Onsager's bound for 12 line charges in a round harmonic trap

12 classical line charges (or point vortices) move in a plane: 10 of kind A (charge q = 1, stiffness s = 1) and 2 of kind B (charge q = 3, stiffness s = 3). A pair at distance r has the energy −qq′ ln r, and the trap gives each particle qsρ²/2, where ρ is its distance from the centre. Enclose the lowest energy E₀.

Bounds are rounded outwards (lower ones down, upper ones up). Percentage gaps come from the printed bounds.

Onsager's idea is to smear each charge over a disc of radius a. By Newton's theorem that can only lower the repulsions, and it adds the self-energy q²(1/8 − ½ ln a). The result is a charged fluid, whose energy is convex in its density, so it can't lie below the fluid's equilibrium.

The fluid. A layer that encloses the charge y balances at ρ² = y/s, and adds (y/2)(1 − ln(y/s)) per unit charge, whose integral is y²(3/8 − ¼ ln(y/s)). Stiffer kinds lie inside, with empty gaps between them.
kind | y | ρ | energy
B | 0 to 6 | 0 to 1.414 | 7.2617
A | 6 to 16 | 2.449 to 4 | −78.8198
The total is −71.5581.

Smearing also raises a particle's trap energy by (1/4)qsa². The two costs are least at a² = q/s, when the disc has the fluid's density, and then total q²(3/8 − ½ ln a). The table uses the unrounded a.
kind | a | cost each | cost in all
A | 1 | 0.375 | 3.7500
B | 1 | 3.375 | 6.7500
Subtracting 10.5000 gives E₀ ≥ −82.059.

The best of 300 numerical descents gives −82.059 ≤ E₀ ≤ −81.121. Its particles lie at these ρ:
kind | fluid | crystal | 2a | median distance to the nearest particle of any kind
A | 2.45–4.00 | 10 at 3.17–3.30 | 2.00 | 1.87
B | 0.00–1.41 | 2 at 0.71 | 2.00 | 1.43

Overlapping discs account for 14.0% of the gap (uncertified, from unrounded values): 4 AA pairs within 2.00, the closest at 1.87 (under 0.1%) and 1 BB pair within 2.00, the closest at 1.43 (14.0%). The rest is the smeared crystal's energy above the fluid's. Relative to Σq² = 28, the gap is 3.4%. Other shapes, each at its best size, do no better:
smearing | lower bound | gap
hollow rings | −83.42 | 8.2%
Gaussian clouds | −82.60 | 5.3%
discs of one radius, 1 | −82.059 | 3.4%